Certified bond orders and charges of a 10-site piece of the triangular lattice in the attractive Hubbard model

The sites, with one orbital each, lie on a triangular grid:

   1
 2   3   4   5
   6   7       8
     9  10

The 15 nearest-neighbour bonds are 1–2–3–4–5, 6–7, 9–10, 1–3, 2–6, 3–6, 3–7, 4–7, 5–8, 6–9, 7–9 and 7–10. The Hamiltonian is H = −t Σ hᵢⱼ + Σ εᵢnᵢ + U Σ nᵢ↑nᵢ↓, where hᵢⱼ = Σσ (c†ᵢσ cⱼσ + h.c.) hops along a bond. Here t = 1 and U = −4, so energies are in units of t. The site energy εᵢ is −3 on site 5, and 0 elsewhere.

Consider the lowest state of this finite lattice model with eight electrons and total spin S = Sᶻ = 0, or the equal mixture if there are several. We bound its expectation values of 12 local operators X, such as h₁₂, n₅, n₈↑n₈↓ and S₁·S₂. A bond's order is ⟨hᵢⱼ⟩/2.

Bounds are rounded outwards (lower ones down, upper ones up, after a tiny safety margin that can shift even round values). Ratios and percentages come from the printed numbers.

The one-electron levels are −3.820, −3.329, −1.732, −0.545, 0, 0.316, 1, 1.355, 1.732 and 2.023, so eight free electrons close a shell below a gap of 0.545. Site by site, the frontier orbitals are (0.14, 0.33, −0.25, −0.65, 0.15, 0.29, −0.25, 0.28, 0.33, 0.14) at −0.545 and (0.58, 0, 0, 0, 0, −0.58, 0, 0, 0, 0.58) at 0. A Lanczos vector of spin 0 over 44,100 determinants shows that the lowest singlet has ⟨H⟩ ≤ −28.8513, against −27.6755 for the best determinant found, a correlation energy of 1.1758. So that singlet's ⟨X⟩ lies between the least and greatest values over all moments that obey its ceiling on ⟨H⟩, make ⟨A†B⟩ a positive semidefinite matrix, and have ⟨A†Z⟩ = 0 for Z = Σnᵢ − 8 and the total Sᶻ and S⁺. They are also invariant under spin rotations and the symmetry (1↔10, 2↔9, 3↔7). A and B run over 1, cᵢσ, nᵢ, nᵢ↑nᵢ↓, cᵢ↑cᵢ↓ and the spins Sᵢ and the families below, together with adjoints, spin-rotated images and i ↔ j.

level | added | moments | ⟨H⟩ ≥ | room under the ceiling | room/correlation energy | seconds for all X
1 | nᵢ↓cᵢ↑ on the 10 sites | 278 | −29.6150 | 0.7637 | 65% | 2.3
2 | c†ⱼ↓cᵢ↑cᵢ↓ on the 15 bonds | 708 | −29.4985 | 0.6472 | 55% | 11
3 | nᵢcⱼ↑ on the 15 bonds; c†ᵢσ cⱼσ′ and cᵢσ cⱼσ′ on the 15 bonds | 1777 | −29.0662 | 0.2149 | 18% | 84
4 | stationarity conditions, ⟨[H, A†B]⟩ = 0, true of any eigenstate, for A and B of the form cᵢ↑ or nᵢ↓cᵢ↑ | 1833 | −29.0550 | 0.2037 | 17% | 98

Each end of each interval on ⟨X⟩ has its own verified certificate.

X | free electrons | level 1 | level 2 | level 3 | level 4 | symmetry-averaged trial state
h₁₂ | 1.267 | [0.20, 1.64] | [0.30, 1.59] | [0.597, 1.406] | [0.696, 1.280] | 1.065
h₁₃ | 0.847 | [0.06, 1.45] | [0.12, 1.39] | [0.349, 1.133] | [0.486, 1.014] | 0.708
h₂₃ | 0.839 | [0.13, 1.45] | [0.21, 1.39] | [0.438, 1.185] | [0.581, 1.055] | 0.853
h₂₆ | 0.956 | [−0.02, 1.31] | [0.07, 1.27] | [0.335, 1.136] | [0.424, 1.052] | 0.739
h₄₅ | 0.524 | [−0.39, 1.29] | [−0.33, 1.20] | [−0.069, 0.772] | [0.103, 0.524] | 0.244
h₁₂ − h₄₅ | 0.743 | [−0.62, 1.64] | [−0.47, 1.56] | [0.065, 1.254] | [0.300, 1.028] | 0.821
n₅ | 1.770 | [1.49, 2.01] | [1.55, 2.01] | [1.772, 1.995] | [1.856, 1.956] | 1.938
n₈ | 0.294 | [−0.01, 1.81] | [−0.01, 1.62] | [0.000, 0.883] | [0.041, 0.850] | 0.049
n₅↑n₅↓ | 0.783 | [0.63, 1.01] | [0.67, 1.01] | [0.812, 0.995] | [0.886, 0.957] | 0.941
n₈↑n₈↓ | 0.022 | [−0.01, 0.91] | [−0.01, 0.80] | [−0.001, 0.424] | [0.000, 0.409] | 0.003
S₁·S₂ | −0.150 | [−0.29, 0.29] | [−0.27, 0.27] | [−0.141, −0.006] | [−0.107, −0.029] | −0.073
S₄·S₅ | −0.026 | [−0.26, 0.26] | [−0.23, 0.23] | [−0.074, 0.028] | [−0.049, 0.016] | −0.008

Level 3 proves that ⟨h₁₂⟩ > ⟨h₄₅⟩ and that the interaction raises ⟨S₁·S₂⟩. No level proves that the interaction lowers ⟨n₈↑n₈↓⟩, as in the trial state. Subtracting level 4's intervals of h₁₂ and h₄₅ would give [0.172, 1.177], 1.38 times as wide as bounding the difference itself. Stationarity narrows the intervals by 4% for n₈↑n₈↓ up to 61% for n₅↑n₅↓.

A worse trial state raises the ceiling. At level 3 the interval for h₄₅ then grows like this:

ceiling raised by | room | interval | width/√room
0 | 0.2149 | [−0.069, 0.772] | 1.8
0.2 | 0.4149 | [−0.201, 0.970] | 1.8
0.6 | 0.8149 | [−0.402, 1.249] | 1.8
3 | 3.2149 | [−1.223, 1.943] | 1.8

From the first row to the third, the width goes as the room to the power 0.51, near the ½ expected if the least energy at fixed ⟨X⟩ is quadratic in ⟨X⟩.